Sharing out the kinetic energy in H₆⁵⁺ as a piece of the body-centred cubic lattice

Nuclei 1–6, each of charge 1, are fixed at (0,2,1), (1,1,0), (1,1,2), (2,0,1), (2,2,1) and (2,2,3), in units of 2.5/√3. An electron in ℝ³, at distances r₁, …, r₆ from them, has H = −½Δ − 1/r₁ − … − 1/r₆ in atomic units. How well do fragments of fewer than 6 nuclei bound its ground energy E from below?

Bounds are rounded outwards (lower ones down, upper ones up). Gaps, and the percentages of them closed, come from the printed bounds.

The point group Cs makes the sites within {1,4} equivalent. The distances are
site | to 1 | to 2 | to 3 | to 4 | to 5 | to 6
1 | 0 | 2.5 | 2.5 | 4.08 | 2.89 | 4.08
2 | 2.5 | 0 | 2.89 | 2.5 | 2.5 | 4.79
3 | 2.5 | 2.89 | 0 | 2.5 | 2.5 | 2.5
5 | 2.89 | 2.5 | 2.5 | 2.89 | 0 | 2.89
6 | 4.08 | 4.79 | 2.5 | 4.08 | 2.89 | 0

If H is an average of Hamiltonians with charges on fewer sites, E is at least the average of their ground energies, since H's ground state is a trial state for each of these fragments. If each fragment's weight is shared among its images under Cs, it's enough to match the total charges 2 on {1,4}, 1 on {2}, 1 on {3}, 1 on {5} and 1 on {6}. Single atoms do best with charge 6 each and the weights 1/3, 1/6, 1/6, 1/6 and 1/6, which gives E ≥ −18. For more sites, a search with linear programs picks weights, and charges in steps of 0.5. Beyond pairs it skips some sets of sites, favouring the most spread out. Pairs are certified in spheroidal coordinates, larger fragments by Birman–Schwinger.

With nearest-neighbour pairs:
−½Δ − 4/r₁ − 2/r₂ (sites 2.5 apart) ≥ −8.801, weight 1/2
−½Δ − 2/r₃ − 4/r₅ (sites 2.5 apart) ≥ −8.801, weight 1/4
−½Δ − 2/r₃ − 4/r₆ (sites 2.5 apart) ≥ −8.801, weight 1/4
The charges add up: (1/2)(4) = 2 on {1,4}; (1/2)(2) = 1 on {2}; (1/4)(2) + (1/4)(2) = 1 on {3}; (1/4)(4) = 1 on {5}; (1/4)(4) = 1 on {6}. So E ≥ −(1/2)(8.801) − (1/4)(8.801) − (1/4)(8.801) ≥ −8.801.

With all pairs:
−½Δ − 3/r₁ − 3/r₄ (sites 4.08 apart) ≥ −5.237, weight 1/3
−½Δ − 3/r₂ − 3/r₆ (sites 4.79 apart) ≥ −5.128, weight 1/3
−½Δ − 3/r₃ − 3/r₅ (sites 2.5 apart) ≥ −5.735, weight 1/3
The charges add up: (1/3)(6) = 2 on {1,4}; (1/3)(3) = 1 on {2}; (1/3)(3) = 1 on {3}; (1/3)(3) = 1 on {5}; (1/3)(3) = 1 on {6}. So E ≥ −(1/3)(5.237) − (1/3)(5.128) − (1/3)(5.735) ≥ −5.367.

With triples:
−½Δ − 2/r₁ − 2/r₄ − 2/r₅ (sites 4.08, 2.89, 2.89 apart) ≥ −3.433, weight 1/2
−½Δ − 2/r₂ − 2/r₃ − 2/r₆ (sites 2.89, 4.79, 2.5 apart) ≥ −3.546, weight 1/2
The charges add up: (1/2)(4) = 2 on {1,4}; (1/2)(2) = 1 on {2}; (1/2)(2) = 1 on {3}; (1/2)(2) = 1 on {5}; (1/2)(2) = 1 on {6}. So E ≥ −(1/2)(3.433) − (1/2)(3.546) ≥ −3.490.

With quadruples:
−½Δ − 1.5/r₁ − 1.5/r₂ − 1.5/r₃ − 1.5/r₆ (sites 2.5, 2.5, 4.08, 2.89, 4.79, 2.5 apart) ≥ −2.981, weight 2/9
−½Δ − 2/r₁ − 2/r₂ − 2/r₃ − 0.5/r₆ ≥ −3.910, weight 1/18
−½Δ − 2/r₁ − 2/r₂ − 2/r₃ − 1/r₆ ≥ −4.066, weight 1/9
−½Δ − 1.5/r₁ − 1.5/r₄ − 1.5/r₅ − 1/r₆ (sites 4.08, 2.89, 4.08, 2.89, 4.08, 2.89 apart) ≥ −2.581, weight 4/9
−½Δ − 2/r₂ − 2/r₃ − 2/r₅ − 0.5/r₆ (sites 2.89, 2.5, 4.79, 2.5, 2.5, 2.89 apart) ≥ −3.924, weight 1/6
The charges add up: (2/9)(1.5) + (1/18)(2) + (1/9)(2) + (4/9)(3) = 2 on {1,4}; (2/9)(1.5) + (1/18)(2) + (1/9)(2) + (1/6)(2) = 1 on {2}; (2/9)(1.5) + (1/18)(2) + (1/9)(2) + (1/6)(2) = 1 on {3}; (4/9)(1.5) + (1/6)(2) = 1 on {5}; (2/9)(1.5) + (1/18)(0.5) + (1/9)(1) + (4/9)(1) + (1/6)(0.5) = 1 on {6}. So E ≥ −(2/9)(2.981) − (1/18)(3.910) − (1/9)(4.066) − (4/9)(2.581) − (1/6)(3.924) ≥ −3.133.

All 6 nuclei together, with 10 Sturmian shells each, give −2.6566 ≤ E ≤ −2.6481 in 2.2 s. Gaps are measured from −2.6481.
fragments | site sets tried | lower | gap/(−E) | previous gap closed | added time
atoms | 5 | −18 | 580% | – | –
nearest-neighbour pairs | 5 | −8.801 | 232% | 60% | 0.4 s
all pairs | 11 | −5.367 | 103% | 56% | 0.4 s
triples | 9 | −3.490 | 32% | 69% | 6.7 s
quadruples | 6 | −3.133 | 18% | 42% | 27 s

By weight, the chosen pairs are 3.79 apart, against 3.07 over all 15 pairs. Searching again without one pair and its equivalents takes −5.367 to −5.449 for {1,4}, −5.449 for {2,6} and −5.449 for {3,5}. The pair bound lets each fragment choose its own state, with these uncertified moments:
state | ⟨−½Δ⟩ | ⟨1/r⟩ at 1,4 | ⟨1/r⟩ at 2 | ⟨1/r⟩ at 3 | ⟨1/r⟩ at 5 | ⟨1/r⟩ at 6
{1,4}, charges 3, 3 | 4.49 | 1.62 | – | – | – | –
{2,6}, charges 3, 3 | 4.50 | – | 1.60 | – | – | 1.60
{3,5}, charges 3, 3 | 4.33 | – | – | 1.68 | 1.68 | –
all 6 | 0.51 | 0.463 | 0.533 | 0.726 | 0.628 | 0.350
On average they pay 4.44 of kinetic energy for 9.81 of attraction, where the real state pays 0.51 for 3.2.

The nuclei repel by at least 5.129, so the −5.367 from all pairs, unlike the atoms' bound, puts this geometry above −0.5, the energy of hydrogen and 5 distant bare nuclei.